Bounds from closed walks for the mass-imbalanced Hubbard model on a chain with four-rings and three sites per cell at n = 1

Spin-½ electrons move on an infinite one-dimensional lattice with sites A, B and C in each cell. Each cell's bonds, with the far end's cell offset in brackets, are of three types:
  α: B–C, with t↑ = 1, t↓ = 0.4
  β: A–B(1), B–A(1), with t↑ = 1, t↓ = 0.4
  γ: A–B, with t↑ = 0.5, t↓ = 0.2
Coordination numbers are 3 for A, 4 for B, and 1 for C.

  H = Σ_bonds [−t↑ T↑_ij − t↓ T↓_ij] + Σ_sites U d_i,

with T↑_ij = c†_i↑ c_j↑ + h.c., T↓_ij = c†_i↓ c_j↓ + h.c., n_i = n_i↑ + n_i↓ and d_i = n_i↑ n_i↓. Here U = 8. There is n = 1 electron per site, with any magnetization, and e is the ground-state energy per site. What do closed walks prove about e and ⟨d⟩?

Bounds are rounded outwards (lower ones down, upper ones up). Gaps come from the printed bounds, as does the percentage after “at least”, which is rounded down.

The Langer–Mattis bound. The lattice is bipartite, with A and C on one side and B on the other, so averaging over particle–hole conjugation makes every ⟨n_iσ⟩ = ½. Then b_iσ = (2n_i,−σ − 1)c_iσ has {b, b†} = 1 and ⟨{c, b†}⟩ = 0, so c and b obey Pauli's principle as two orbitals would. Since d = (c†b + b†c)/4 + n_σ/2, H is quadratic in them apart from U/4 per site, and a level ε of the spin-up hopping matrix gives the block [[ε, 10/7], [10/7, 0]] for spin up and 0.4 times that for spin down, with U shared in the ratio of the hoppings. Filling the negative levels gives
  e ≥ 2 − avg √(0.49ε² + 4),
where avg is the mean over that matrix's spectrum. The Fermi sea of the mean hopping in a staggered magnetic field ±Δ has ⟨d_i⟩ = ¼ − m_i², m_i being its staggered shift of ⟨n_i↑⟩. With |U|m² ≥ 2Δm − Δ²/|U|,
  e ≤ 2 + Δ²/8 − avg √(0.49ε² + Δ²).

At wave number k the levels solve ε³ − (3.25 + 2 cos k + 2 cos 2k)ε = 0. Let w count the walks of j steps to each site, weighted by the product of their t. Then Σw², averaged over the start, is M_2j = avg ε^2j.
  From A, by j:
    1: 1 on B(−1), B(1); 0.5 on B. Σw² = 2.25.
    2: 2.25 on A; 1 on A(−2), A(−1), C(−1), A(1), C(1), A(2); 0.5 on C. Σw² = 11.3125.
    3: 4.75 on B(−1), B(1); 3.625 on B; 1.5 on B(−2), B(2); 1 on B(−3), B(3). Σw² = 64.765625.
    4: 11.3125 on A; 7.5 on A(−1), A(1); 6.5 on A(−2), A(2); 4.75 on C(−1), C(1); 3.625 on C; 2 on A(−3), A(3); 1.5 on C(−2), C(2); 1 on A(−4), C(−3), C(3), A(4). Σw² ≈ 399.74.
  From B, by j:
    1: 1 on A(−1), C, A(1); 0.5 on A. Σw² = 3.25.
    2: 3.25 on B; 1 on B(−2), B(−1), B(1), B(2). Σw² = 14.5625.
    3: 4.75 on A(−1), A(1); 3.625 on A; 3.25 on C; 1.5 on A(−2), A(2); 1 on A(−3), C(−2), C(−1), C(1), C(2), A(3). Σw² = 79.328125.
    4: 14.5625 on B; 8.5 on B(−1), B(1); 7.5 on B(−2), B(2); 2 on B(−3), B(3); 1 on B(−4), B(4). Σw² ≈ 479.07.
  From C, by j:
    1: 1 on B. Σw² = 1.
    2: 1 on A(−1), C, A(1); 0.5 on A. Σw² = 3.25.
    3: 3.25 on B; 1 on B(−2), B(−1), B(1), B(2). Σw² = 14.5625.
    4: 4.75 on A(−1), A(1); 3.625 on A; 3.25 on C; 1.5 on A(−2), A(2); 1 on A(−3), C(−2), C(−1), C(1), C(2), A(3). Σw² = 79.328125.
    5: 14.5625 on B; 8.5 on B(−1), B(1); 7.5 on B(−2), B(2); 2 on B(−3), B(3); 1 on B(−4), B(4). Σw² ≈ 479.07.
Carried on to j = 6, this gives M_2 = (2.25 + 3.25 + 1)/3 = 13/6, M_4 = (11.3125 + 14.5625 + 3.25)/3 = 233/24, M_6 = 5077/96, M_8 ≈ 319.38, M_10 ≈ 2036.3 and M_12 ≈ 13384. Numbers marked ≈ are rounded from exact fractions, which the later steps use.

In x = ε², the square root has negative even derivatives and positive odd ones. So Gauss's quadrature overestimates its mean, and Radau's, with an extra node at x = 0, underestimates it.
  One Gauss node, at M_2: e ≥ 2 − √(0.49 × 13/6 + 4) ≥ −0.2499.
  One Radau node, at M_4/M_2 = 233/52 with weight M_2²/M_4 = 338/699, and Δ = 3.9: 2 + 1.90125 − (361/699) × 3.9 − (338/699)√(0.49 × 233/52 + 15.21) gives e ≤ −0.1302.
More nodes are zeros of the orthogonal polynomials P_(j+1) = εP_j − a_j P_(j−1), with a_j = 13/6, 361/156, 8784/4693, 641849/264252, ≈0.95503, ≈2.8098. An equation with ≈ has rounded coefficients, and the nodes solve the exact one. Each sum is of weight × square root, and its bound is certified from unrounded values.
  Gauss, to M_6: 1444x² − 9173x + 5856 = 0 at 0.72000 and 5.63249; 0.70551 × 2.08634 + 0.29449 × 2.59998 ≈ 2.23760, so e ≥ −0.2376.
  Radau, to M_8, Δ = 3.9: 2928x² − 25712x + 43741 = 0 at 2.30757 and 6.47385; 0.37625 × 3.90000 + 0.44917 × 4.04236 + 0.17458 × 4.28745 ≈ 4.03158, so e ≤ −0.1303.
  Gauss, to M_10: x³ − 9.7365x² + 21.006x − 3.873 ≈ 0 at 0.20310, 2.85573 and 6.67763; 0.47292 × 2.02473 + 0.37913 × 2.32364 + 0.14795 × 2.69667 ≈ 2.23747, so e ≥ −0.2375.
  Radau, to M_12, Δ = 3.9: x³ − 12.546x² + 45.679x − 45.848 ≈ 0 at 1.66146, 4.01948 and 6.86528; 0.34447 × 3.90000 + 0.34342 × 4.00301 + 0.19209 × 4.14482 + 0.12002 × 4.30975 ≈ 4.03158, so e ≤ −0.1303.
Walks of 16, 24 or 32 steps give −0.2375 ≤ e ≤ −0.1303, in <0.1 s. By Radau's rule the lower formula is at most −0.2374.

Anderson's bound instead spreads one cell of H − μN over equivalent terms of an operator h on the sites A0 B0 A1 B1 C1 A2, numbered from 1, and takes its lowest level over all particle numbers. Sites are named by position, so B1 is site B of cell 1. The best weights, at μ = 4, round to
  h = −0.4 T↓_45 − 0.43 T↓_14 − 0.02 T↓_23 − 0.35 T↓_46 − 0.08 T↓_12 − 0.12 T↓_34 − T↑_45 − 1.12 T↑_14 − 0.04 T↑_23 − 0.84 T↑_46 − 0.18 T↑_12 − 0.32 T↑_34 + 5.67 d_1 + 0.5 d_3 + 1.83 d_6 − 0.01 d_2 + 8.01 d_4 + 8 d_5 − 2.84 n_1 − 0.25 n_3 − 0.91 n_6 + 0.01 n_2 − 4.01 n_4 − 4 n_5.
With 0, 1, 2, … electrons the lowest levels are about 0.00, −5.40, −8.98, −11.49, −12.38, −12.641, −12.637, −12.631, −12.37, −11.47, −8.98, −5.39, 0.00. The proved minimum gives e ≥ [−12.6415 + 4 × 3]/3 ≥ −0.2139. A separate certificate, not shown, has less rounded coefficients, and its own minimum over all particle numbers gives −0.2124.
Below, U varies, and the best bounds' gap is relative to |upper bound|. Where it is lower, the upper bound is from a state with the down spins frozen on one sublattice.
U | Langer–Mattis | cluster | upper bound | gap
2 | −0.5412 | −0.5495 | −0.4254 | 27%
4 | −0.3888 | −0.3736 | −0.2483 | 50%
8 | −0.2375 | −0.2124 | −0.1303 | 63%
16 | −0.1285 | −0.1103 | −0.0665 | 66%
32 | −0.0658 | −0.0557 | −0.0337 | 65%
The cluster is better at U = 4, 8, 16 and 32. At large U the two formulas tend to −(637/300)/|U| and −(637/600)/|U|.

At U = 8, a matrix-product state of bond dimension 100 improves the upper bound to −0.1702, so at least 37% of the gap between the two 32-step bounds lies on the upper side. Thus −0.2124 ≤ e ≤ −0.1702. The lower bound comes from the separate certificate for the cluster. Since e is concave in U with slope ⟨d⟩, the chord to U = 16 gives ⟨d⟩ ≥ (−0.1103 + 0.1702)/8 ≥ 0.007, and that to U = 4 gives ⟨d⟩ ≤ (−0.1702 + 0.3736)/4 ≤ 0.051. Uncertified, the lower formula's slope is 0.024, and the best trial state has 0.020.